Where Temple's bound loses for ¹A₁, ³B₂ and ¹B₂ in Li₂H⁵⁺ (isosceles triangle with apex angle 30°, R = 1 bohr)

Two electrons move in the continuum around fixed nuclei: Li(1) and Li(2) are each a distance R from H, at an angle of 30°, where R = 1. In atomic units Ĥ = h₁ + h₂ + 1/r₁₂, with h = −∇²/2 − 3/r_Li(1) − 1/r_H − 3/r_Li(2). Energies omit the nuclear repulsion, 9/0.5176 + 2·3/1 ≈ 23.39. The point group is C2v, with Li(1) at (0, 0.26, −0.14), H at (0, 0, 0.83) and Li(2) at (0, −0.26, −0.14). In each of the sectors ¹A₁ (totally symmetric), ³B₂ (transforming like y) and ¹B₂, the levels are E₀ ≤ E₁ ≤ …, with each multiplet counted once. How is a trial function's residual spread over kinetic energy, and what does weighting it gain?

Bounds are rounded outwards (lower ones and ρ down, upper ones up), and gaps and percentages come from the printed numbers. Gaps, w and w·m are rounded up, and shares of ‖r‖² down.

Certified lower bounds on the levels of h include −12.115 (1a₁), −6.584 (1b₂), −5.447 (2a₁), −4.197 (3a₁), −2.909 (2b₂) and −2.664 (3b₂). Their sums bound the levels of Ĥ, as the repulsion is positive. Bazley's projection, 1/r₁₂ ≥ (Q r₁₂ Q)⁻¹ with Q spanned by the pairs of 42 orbitals, restores part of it:

sector | some low configurations without repulsion | Bazley's E₀ ≥ | Bazley's E₁ ≥
¹A₁ | (1a₁)² −24.230, 1a₁ 2a₁ −17.562, 1a₁ 3a₁ −16.312 | −22.225 | −16.349
³B₂ | 1a₁ 1b₂ −18.699, 1a₁ 2b₂ −15.024, 1a₁ 3b₂ −14.779 | −17.445 | −14.353
¹B₂ | 1a₁ 1b₂ −18.699, 1a₁ 2b₂ −15.024, 1a₁ 3b₂ −14.779 | −16.920 | −14.290

For a normalized ψ of K symmetrized correlated Gaussians, λ = ⟨Ĥ⟩ is an upper bound and r = (Ĥ − λ)ψ is the residual. If λ < ρ ≤ E₁, then (Ĥ − E₀)(Ĥ − ρ) ≥ 0, which gives Temple's E₀ ≥ λ − ‖r‖²/(ρ − λ). Even with half its kinetic energy, h is certified to stay above −17.4. So with T the electrons' kinetic energy and any s > 0, Ĥ + c ≥ (T + s)/2 for c = 34.8 + s/2. Dividing the product by Ĥ + c discounts the residual's short wavelengths, and gives the weighted bound E₀ ≥ λ − μ(ρ + c)/(ρ − λ) for a certified μ ≥ 2⟨r|(T + s)⁻¹|r⟩. Both norms are rounded up far enough to cover the rounding of λ.

Both norms come from m(t) = ⟨r|exp(−tT)|r⟩, in which kinetic energies above about 1/t are damped: ‖r‖² = m(0), and μ must be at least 2∫exp(−st)m(t)dt over t > 0. That integrand is convex, so trapezoids overestimate it, and any μ ≥ Σ w·m will do. The weight w is exp(−st) times the lengths of the intervals beside t, with 2/s for the unbounded one. Each sector's first table has m for several bases, and that sum for the largest, all rounded up. Its second compares some smaller bases' gaps with their error, estimated by the height δ of their λ above the best one.

¹A₁ has ρ = −16.349, s = 10 and c = 39.8:

t | m, K = 16 | m, K = 64 | m, K = 256 | w | w·m
0 | 8.47 | 1.76 | 0.472 | 2.00×10⁻⁷ | 9.44×10⁻⁸
2×10⁻⁷ | not computed | not computed | 0.0317 | 1.00×10⁻⁶ | 3.17×10⁻⁸
1×10⁻⁶ | not computed | not computed | 0.00559 | 4.80×10⁻⁶ | 2.69×10⁻⁸
5×10⁻⁶ | not computed | 0.128 | 0.00136 | 1.90×10⁻⁵ | 2.59×10⁻⁸
2×10⁻⁵ | not computed | 0.0538 | 0.000529 | 9.50×10⁻⁵ | 5.03×10⁻⁸
0.0001 | 1.07 | 0.0169 | 0.000203 | 0.000480 | 9.75×10⁻⁸
0.0005 | 0.513 | 0.00523 | 7.88×10⁻⁵ | 0.00190 | 1.50×10⁻⁷
0.002 | 0.205 | 0.00185 | 2.82×10⁻⁵ | 0.00932 | 2.63×10⁻⁷
0.01 | 0.0548 | 0.000422 | 5.18×10⁻⁶ | 0.0435 | 2.26×10⁻⁷
0.05 | 0.00599 | 4.45×10⁻⁵ | 4.86×10⁻⁷ | 0.116 | 5.64×10⁻⁸
0.2 | 0.000563 | 3.38×10⁻⁶ | 4.38×10⁻⁸ | 0.0474 | 2.08×10⁻⁹

The sum is at most 1.03×10⁻⁶. With μ = 1.03×10⁻⁶ and λ = −22.08868758 the gap is 1.03×10⁻⁶·23.451/5.73968758 ≤ 0.00000421, against Temple's 0.472/5.73968758 ≤ 0.0823. So E₀ ∈ [−22.08869179, −22.08868758].

K | λ | δ | ‖r‖² | μ | Temple gap/δ | weighted gap/δ
4 | −22.033 | 0.0557 | 35.9 | 0.123 | 113 | 9.1
8 | −22.074 | 0.0147 | 20.5 | 0.0298 | 244 | 8.3
16 | −22.0856 | 0.00309 | 8.47 | 0.00735 | 478 | 9.7
32 | −22.08837 | 0.000318 | 3.79 | 0.000853 | 2077 | 11
64 | −22.088661 | 2.66×10⁻⁵ | 1.76 | 7.53×10⁻⁵ | 11528 | 12

³B₂ has ρ = −14.353, s = 10 and c = 39.8:

t | m, K = 16 | m, K = 64 | m, K = 256 | w | w·m
0 | 12.1 | 2.26 | 0.441 | 1.00×10⁻⁶ | 4.41×10⁻⁷
1×10⁻⁶ | not computed | not computed | 0.0159 | 5.00×10⁻⁶ | 7.95×10⁻⁸
5×10⁻⁶ | not computed | 0.446 | 0.00561 | 1.90×10⁻⁵ | 1.07×10⁻⁷
2×10⁻⁵ | not computed | 0.174 | 0.00228 | 9.50×10⁻⁵ | 2.17×10⁻⁷
0.0001 | 2.71 | 0.0418 | 0.000934 | 0.000480 | 4.49×10⁻⁷
0.0005 | 0.925 | 0.0134 | 0.000390 | 0.00190 | 7.41×10⁻⁷
0.002 | 0.317 | 0.00472 | 0.000174 | 0.00932 | 1.63×10⁻⁶
0.01 | 0.0807 | 0.000937 | 4.94×10⁻⁵ | 0.0435 | 2.15×10⁻⁶
0.05 | 0.0101 | 0.000103 | 6.63×10⁻⁶ | 0.116 | 7.70×10⁻⁷
0.2 | 0.00101 | 9.16×10⁻⁶ | 6.43×10⁻⁷ | 0.0474 | 3.05×10⁻⁸

The sum is at most 6.62×10⁻⁶. With μ = 6.62×10⁻⁶ and λ = −17.4157112 the gap is 6.62×10⁻⁶·25.447/3.0627112 ≤ 0.0000551, against Temple's 0.441/3.0627112 ≤ 0.144. So E₀ ∈ [−17.4157663, −17.4157112].

K | λ | δ | ‖r‖² | μ | Temple gap/δ | weighted gap/δ
1 | −16.345 | 1.07 | 66.2 | 1.61 | 31 | 19
2 | −17.037 | 0.379 | 58.8 | 0.649 | 58 | 16
4 | −17.287 | 0.129 | 39.9 | 0.233 | 105 | 16
8 | −17.390 | 0.0257 | 22.0 | 0.0470 | 282 | 15
16 | −17.4102 | 0.00551 | 12.1 | 0.0120 | 718 | 18

¹B₂ has ρ = −14.29, s = 10 and c = 39.8:

t | m, K = 16 | m, K = 64 | m, K = 256 | w | w·m
0 | 13.2 | 2.67 | 0.564 | 1.00×10⁻⁶ | 5.64×10⁻⁷
1×10⁻⁶ | not computed | not computed | 0.0408 | 5.00×10⁻⁶ | 2.04×10⁻⁷
5×10⁻⁶ | not computed | 0.647 | 0.0151 | 1.90×10⁻⁵ | 2.87×10⁻⁷
2×10⁻⁵ | not computed | 0.254 | 0.00565 | 9.50×10⁻⁵ | 5.37×10⁻⁷
0.0001 | 3.76 | 0.0683 | 0.00201 | 0.000480 | 9.65×10⁻⁷
0.0005 | 1.34 | 0.0218 | 0.000825 | 0.00190 | 1.57×10⁻⁶
0.002 | 0.461 | 0.00759 | 0.000317 | 0.00932 | 2.96×10⁻⁶
0.01 | 0.119 | 0.00171 | 6.30×10⁻⁵ | 0.0435 | 2.75×10⁻⁶
0.05 | 0.0164 | 0.000214 | 5.70×10⁻⁶ | 0.116 | 6.62×10⁻⁷
0.2 | 0.00181 | 2.72×10⁻⁵ | 4.58×10⁻⁷ | 0.0474 | 2.18×10⁻⁸

The sum is at most 1.06×10⁻⁵. With μ = 1.06×10⁻⁵ and λ = −16.796836 the gap is 1.06×10⁻⁵·25.51/2.506836 ≤ 0.000108, against Temple's 0.564/2.506836 ≤ 0.225. So E₀ ∈ [−16.796944, −16.796836].

K | λ | δ | ‖r‖² | μ | Temple gap/δ | weighted gap/δ
1 | −15.777 | 1.02 | 59.4 | 1.52 | 39 | 26
2 | −16.352 | 0.445 | 54.3 | 0.736 | 59 | 20
4 | −16.649 | 0.148 | 39.0 | 0.267 | 112 | 20
8 | −16.760 | 0.0368 | 22.0 | 0.0666 | 242 | 19
32 | −16.7958 | 0.00104 | 5.83 | 0.00229 | 2237 | 22

At most 2.72 m(t) of ‖r‖² can lie at kinetic energies T < 1/t, so the rest lies higher. That share is shown for the largest basis, using a lower bound on its ‖r‖². The table also gives the factors by which the error and the two norms fall as K grows, and the enclosure's width relative to the ionization energy (the ion's ground energy, from a separate trial function, less this level's upper bound: −12.110 + 22.088 = 9.978 for ¹A₁, −12.110 + 17.415 = 5.305 for ³B₂, −12.110 + 16.796 = 4.686 for ¹B₂).

sector | share of ‖r‖² | K | δ falls by | μ by | ‖r‖² by | width | seconds for the largest basis
¹A₁ | 1 − 2.72·0.0317/0.469 ≥ 81% at T > 5000000 | 16 → 64 | 116 | 98 | 4.8 | 0.000042% | 85
³B₂ | 1 − 2.72·0.0159/0.440 ≥ 90% at T > 1000000 | 4 → 16 | 23 | 19 | 3.3 | 0.0010% | 75
¹B₂ | 1 − 2.72·0.0408/0.562 ≥ 80% at T > 1000000 | 4 → 32 | 142 | 117 | 6.7 | 0.0023% | 74